From DQG towards DQG+T1+T2, one inequality at a time: the nitrite ion (NO₂⁻), (10e, 8o)

The model geometry is C2v, with these bond lengths in Å: each N–O 1.25. Angle: O1–N–O2 117°. H is the Coulomb Hamiltonian of 10 electrons in the 8 natural orbitals of a ¹A₁ CASSCF/cc-pVTZ solution, with 7 inner orbitals (4 a₁, 3 b₂) kept full. This finite model is defined by its integrals in double precision, and its lower bounds say nothing about the continuum.

Orbitals (C2v labels; main atomic weights):
1 (a₁): nonbonding; N 2s 45%, O 2p 44%
2 (b₁): π(N–O); O 2p 54%, N 2p 46%
3 (a₁): σ(N–O); O 2p 50%, N 2p 44%
4 (b₂): σ(N–O); O 2p 61%, N 2p 36%
5 (a₂): nonbonding π; O 2p 99%
6 (b₁): π*(N–O); N 2p 52%, O 2p 45%
7 (a₁): σ*(N–O); O 2p 38%, N 2s 25%, N 2p 24%
8 (b₂): σ*(N–O); N 2p 52%, O 2p 32%

The determinant Φ with occupations |22222000⟩ lies at −204.1452 hartree. E is H's lowest singlet eigenvalue, in millihartree (mEh) from there, and −E will be called the correlation energy. Starting from the DQG lower bound, how much does each short violated inequality of type T1 or T2 buy?

Energy bounds are rounded outwards (lower ones down, upper ones up). The gaps and percentages that follow come from the printed numbers.

⟨H⟩ is linear in the one- and two-electron density matrices (the moments), so its minimum under conditions that every state obeys is a lower bound, here certified in interval arithmetic. The minimizing moments are called the optimum. With annihilators a, occupations n = a†a and their total N, ⟨B†B⟩ ≥ 0 for any linear combination B of monomials aa (D), a†a† (Q) or a†a (G). For aaa (T1) or a†aa (T2), the three-electron terms cancel in ⟨B†B + BB†⟩ ≥ 0. The moments are spin-invariant, and obey the sum rules ⟨X(N − 10)⟩ = ⟨XS_z⟩ = 0 for X = 1 or a†a.

Full CI (318 ¹A₁ functions) gives a state Ψ with the leading weights |22222000⟩ 0.926, |22220200⟩ 0.019, |22211110⟩ 0.0083, |21212101⟩ 0.0069, |20222200⟩ 0.0060, |21122110⟩ 0.0059 and occupations 1.993, 1.972, 1.972, 1.968, 1.943, 0.089, 0.035, 0.030. Ψ proves E ≤ −141.493 and is numerically exact, so a lower bound's gap to that is its own slack. DQG gives E ≥ −154.41, a gap of 9.1% of the correlation energy, and DQG+T1+T2 gives E ≥ −142.388 (0.63%, in 1.2 s). Each step below finds a few monomials that expose a violation in the last optimum, imposes the condition on all their combinations (a small block of its matrix), and minimizes again. Progress is given as a share of the way from DQG to DQG+T1+T2. Moments are uncertified, and those of the DQG optimum include the occupations 1.989, 1.965, 1.967, 1.965, 1.934, 0.105, 0.037, 0.037.

Step 1. The optimum violates T2 on orbitals 3, 4 [σ(N–O)] and 7, 8 [σ*(N–O)]. Take B₁ = a†₇↓a₈↑a₃↑ and B₂ = a†₇↓a₇↑a₄↑ (braces are anticommutators).
rounded mean of | Ψ | DQG
{B₁†, B₁} = n₃↑(1−n₇↓)n₈↑ + (1−n₃↑)n₇↓(1−n₈↑) = n₇↓ − n₃↑n₇↓ + n₃↑n₈↑ − n₇↓n₈↑ | 0.0114 | 0.0144
{B₂†, B₂} = n₄↑n₇↑(1−n₇↓) + (1−n₄↑)(1−n₇↑)n₇↓ | 0.0075 | 0.0022
{B₁†, B₂} = [(1−n₇↓) + n₇↓]a†₃↑a†₈↑a₇↑a₄↑ = a†₃↑a†₈↑a₇↑a₄↑ | −0.0080 | −0.0081
In the last column the cross term's size exceeds the Cauchy–Schwarz limit √(0.0144×0.0022) = 0.0056. For B = B₁ + 2B₂, ⟨B†B + BB†⟩ = 0.0144 + 4×0.0022 − 4×0.0081 = −0.0092, against 0.0094 in Ψ. Then E ≥ −154.26, up by 0.15, and 1.2% of the way.

Step 2. The optimum violates T2 on orbitals 3, 4 [σ(N–O)], 6 [π*(N–O)] and 7, 8 [σ*(N–O)]. Take B₁ = a†₆↓a₇↑a₃↑ and B₂ = a†₆↓a₈↑a₄↑.
rounded mean of | Ψ | after step 1
{B₁†, B₁} = n₃↑(1−n₆↓)n₇↑ + (1−n₃↑)n₆↓(1−n₇↑) = n₆↓ − n₃↑n₆↓ + n₃↑n₇↑ − n₆↓n₇↑ | 0.0075 | 0.0041
{B₂†, B₂} = n₄↑(1−n₆↓)n₈↑ + (1−n₄↑)n₆↓(1−n₈↑) | 0.0070 | 0.0020
{B₁†, B₂} = [(1−n₆↓) + n₆↓]a†₃↑a†₇↑a₈↑a₄↑ = a†₃↑a†₇↑a₈↑a₄↑ | −0.0061 | −0.0049
In the last column the cross term's size exceeds the Cauchy–Schwarz limit √(0.0041×0.0020) = 0.0029. For B = B₁ + B₂, ⟨B†B + BB†⟩ = 0.0041 + 0.0020 − 2×0.0049 = −0.0037, against 0.0023 in Ψ. Then E ≥ −154.05, up by 0.21, and 3.0% of the way.

Step 3. The optimum violates T2 on orbitals 3, 4 [σ(N–O)] and 7, 8 [σ*(N–O)]. Take B₁ = a†₃↓a₇↑a₄↑ and B₂ = a†₃↓a₈↑a₃↑.
rounded mean of | Ψ | after step 2
{B₁†, B₁} = (1−n₃↓)n₄↑n₇↑ + n₃↓(1−n₄↑)(1−n₇↑) = n₃↓ − n₃↓n₄↑ − n₃↓n₇↑ + n₄↑n₇↑ | 0.0103 | 0.0125
{B₂†, B₂} = n₃↑(1−n₃↓)n₈↑ + (1−n₃↑)n₃↓(1−n₈↑) | 0.0072 | 0.0032
{B₁†, B₂} = [(1−n₃↓) + n₃↓]a†₄↑a†₇↑a₈↑a₃↑ = a†₄↑a†₇↑a₈↑a₃↑ | −0.0080 | −0.0082
In the last column the cross term's size exceeds the Cauchy–Schwarz limit √(0.0125×0.0032) = 0.0063. For B = B₁ + 2B₂, ⟨B†B + BB†⟩ = 0.0125 + 4×0.0032 − 4×0.0082 = −0.0075, against 0.0071 in Ψ. Then E ≥ −153.97, up by 0.08, and 3.7% of the way.

Step 4. The optimum violates T2 on orbitals 3, 4 [σ(N–O)] and 7, 8 [σ*(N–O)]. Take B₁ = a†₈↓a₇↑a₄↑, B₂ = a†₄↓a₄↑a₃↑ and B₃ = a†₇↓a₈↑a₄↑.
rounded mean of | Ψ | after step 3
{B₁†, B₁} = n₄↑n₇↑(1−n₈↓) + (1−n₄↑)(1−n₇↑)n₈↓ = n₈↓ + n₄↑n₇↑ − n₄↑n₈↓ − n₇↑n₈↓ | 0.0104 | 0.0113
{B₂†, B₂} = n₃↑n₄↑(1−n₄↓) + (1−n₃↑)(1−n₄↑)n₄↓ | 0.0086 | 0.0072
{B₃†, B₃} = n₄↑(1−n₇↓)n₈↑ + (1−n₄↑)n₇↓(1−n₈↑) | 0.0068 | 0.0038
{B₁†, B₂} = −[n₄↑ + (1−n₄↑)]a†₄↓a†₇↑a₈↓a₃↑ = −a†₄↓a†₇↑a₈↓a₃↑ | 0.0040 | 0.0035
{B₁†, B₃} = −[n₄↑ + (1−n₄↑)]a†₇↑a†₇↓a₈↓a₈↑ = −a†₇↑a†₇↓a₈↓a₈↑ | −0.0038 | −0.0057
{B₂†, B₃} = −[n₄↑ + (1−n₄↑)]a†₃↑a†₇↓a₈↑a₄↓ = −a†₃↑a†₇↓a₈↑a₄↓ | 0.0033 | 0.0040
For B = B₁ − B₂ + B₃, the last column gives ⟨B†B + BB†⟩ = 0.0113 + 0.0072 + 0.0038 − 2×0.0035 − 2×0.0057 − 2×0.0040 = −0.0041, against 0.0036 in Ψ. Then E ≥ −153.64, up by 0.33, and 6.4% of the way.

Step 5. The optimum violates T2 on orbitals 1 [nonbonding], 3 [σ(N–O)] and 7 [σ*(N–O)]. Take B₁ = a†₁↓a₇↑a₃↑ and B₂ = a†₁↓a₇↑a₁↑.
rounded mean of | Ψ | after step 4
{B₁†, B₁} = (1−n₁↓)n₃↑n₇↑ + n₁↓(1−n₃↑)(1−n₇↑) = n₁↓ − n₁↓n₃↑ − n₁↓n₇↑ + n₃↑n₇↑ | 0.0057 | 0.0056
{B₂†, B₂} = n₁↑(1−n₁↓)n₇↑ + (1−n₁↑)n₁↓(1−n₇↑) | 0.0010 | 0.0001
{B₁†, B₂} = [(1−n₁↓)n₇↑ − n₁↓(1−n₇↑)]a†₃↑a₁↑ = −(n₁↓ − n₇↑)a†₃↑a₁↑ | −0.0016 | −0.0029
In the last column the cross term's size exceeds the Cauchy–Schwarz limit √(0.0056×0.0001) = 0.0007. For B = B₁ + 2B₂, ⟨B†B + BB†⟩ = 0.0056 + 4×0.0001 − 4×0.0029 = −0.0056, against 0.0033 in Ψ. Then E ≥ −153.46, up by 0.18, and 7.9% of the way.

Step 6. The optimum violates T1 on orbitals 1 [nonbonding], 3, 4 [σ(N–O)] and 7 [σ*(N–O)]. Take B₁ = a₇↑a₄↑a₁↑ and B₂ = a₇↑a₄↑a₃↑.
rounded mean of | Ψ | after step 5
{B₁†, B₁} = n₁↑n₄↑n₇↑ + (1−n₁↑)(1−n₄↑)(1−n₇↑) = 1 − n₁↑ − n₄↑ − n₇↑ + n₁↑n₄↑ + n₁↑n₇↑ + n₄↑n₇↑ | 0.0090 | 0.0091
{B₂†, B₂} = n₃↑n₄↑n₇↑ + (1−n₃↑)(1−n₄↑)(1−n₇↑) | 0.0012 | −0.0002
{B₁†, B₂} = [n₄↑n₇↑ − (1−n₄↑)(1−n₇↑)]a†₁↑a₃↑ = −(1 − n₄↑ − n₇↑)a†₁↑a₃↑ | −0.0018 | −0.0031
The last column's −0.0002 for B₂ is already impossible, and the cross term makes it worse. For B = B₁ + 2B₂, ⟨B†B + BB†⟩ = 0.0091 − 4×0.0002 − 4×0.0031 = −0.0041, against 0.0066 in Ψ. Then E ≥ −153.38, up by 0.08, and 8.6% of the way.

Step 7. The optimum violates T2 on orbitals 2 [π(N–O)], 4 [σ(N–O)], 5 [nonbonding π], 6 [π*(N–O)] and 7, 8 [σ*(N–O)]. Take B₁ = a†₆↓a₈↑a₇↑, B₂ = a†₂↓a₇↑a₄↑ and B₃ = a†₅↓a₈↑a₄↑.
rounded mean of | Ψ | after step 6
{B₁†, B₁} = (1−n₆↓)n₇↑n₈↑ + n₆↓(1−n₇↑)(1−n₈↑) = n₆↓ − n₆↓n₇↑ − n₆↓n₈↑ + n₇↑n₈↑ | 0.0334 | 0.0381
{B₂†, B₂} = (1−n₂↓)n₄↑n₇↑ + n₂↓(1−n₄↑)(1−n₇↑) | 0.0085 | 0.0055
{B₃†, B₃} = n₄↑(1−n₅↓)n₈↑ + (1−n₄↑)n₅↓(1−n₈↑) | 0.0071 | 0.0037
{B₁†, B₂} = −[n₇↑ + (1−n₇↑)]a†₂↓a†₈↑a₆↓a₄↑ = −a†₂↓a†₈↑a₆↓a₄↑ | 0.0063 | 0.0076
{B₁†, B₃} = [n₈↑ + (1−n₈↑)]a†₅↓a†₇↑a₆↓a₄↑ = a†₅↓a†₇↑a₆↓a₄↑ | −0.0085 | −0.0099
{B₂†, B₃} = −[n₄↑ + (1−n₄↑)]a†₅↓a†₇↑a₈↑a₂↓ = −a†₅↓a†₇↑a₈↑a₂↓ | 0.0020 | 0.0024
For B = B₁ − 2B₂ + 3B₃, the last column gives ⟨B†B + BB†⟩ = 0.0381 + 4×0.0055 + 9×0.0037 − 4×0.0076 − 6×0.0099 − 12×0.0024 = −0.0252, against 0.0311 in Ψ. Then E ≥ −153.24, up by 0.14, and 9.7% of the way.

Step 8. The optimum violates T2 on orbitals 1 [nonbonding], 3 [σ(N–O)] and 7 [σ*(N–O)]. Take B₁ = a†₃↓a₇↓a₁↑ and B₂ = a†₁↓a₇↓a₁↑.
rounded mean of | Ψ | after step 7
{B₁†, B₁} = n₁↑(1−n₃↓)n₇↓ + (1−n₁↑)n₃↓(1−n₇↓) = n₃↓ − n₁↑n₃↓ + n₁↑n₇↓ − n₃↓n₇↓ | 0.0113 | 0.0125
{B₂†, B₂} = n₁↑(1−n₁↓)n₇↓ + (1−n₁↑)n₁↓(1−n₇↓) | 0.0016 | 0.0001
{B₁†, B₂} = −[n₁↑n₇↓ − (1−n₁↑)(1−n₇↓)]a†₁↓a₃↓ = (1 − n₁↑ − n₇↓)a†₁↓a₃↓ | 0.0023 | 0.0035
In the last column the cross term's size exceeds the Cauchy–Schwarz limit √(0.0125×0.0001) = 0.0011. For B = B₁ − 3B₂, ⟨B†B + BB†⟩ = 0.0125 + 9×0.0001 − 6×0.0035 = −0.0076, against 0.0119 in Ψ. Then E ≥ −153.16, up by 0.08, and 10% of the way.

Some later steps, taken in the same way:
step | type | the block's lowest eigenvalue | E ≥ | of the way | gap over −E
10 | T2 | −0.00071 | −152.97 | 12% | 8.1%
15 | T2 | −0.00063 | −152.52 | 16% | 7.8%
20 | T2 | −0.00038 | −152.21 | 18% | 7.6%
30 | T2 | −0.00017 | −151.95 | 20% | 7.4%
40 | T1 | −0.00015 | −151.79 | 22% | 7.3%

At step 10, withdrawing the block of step 1, 2, 3, 4, 5, 6, 7 or 8 would cost under 0.01, 0.38, under 0.01, 0.30, 0.18, 0.17, 0.04 or 0.05 mEh. After step 40, the whole matrices still have an eigenvalue of −0.0028 in T1 and −0.0043 in T2.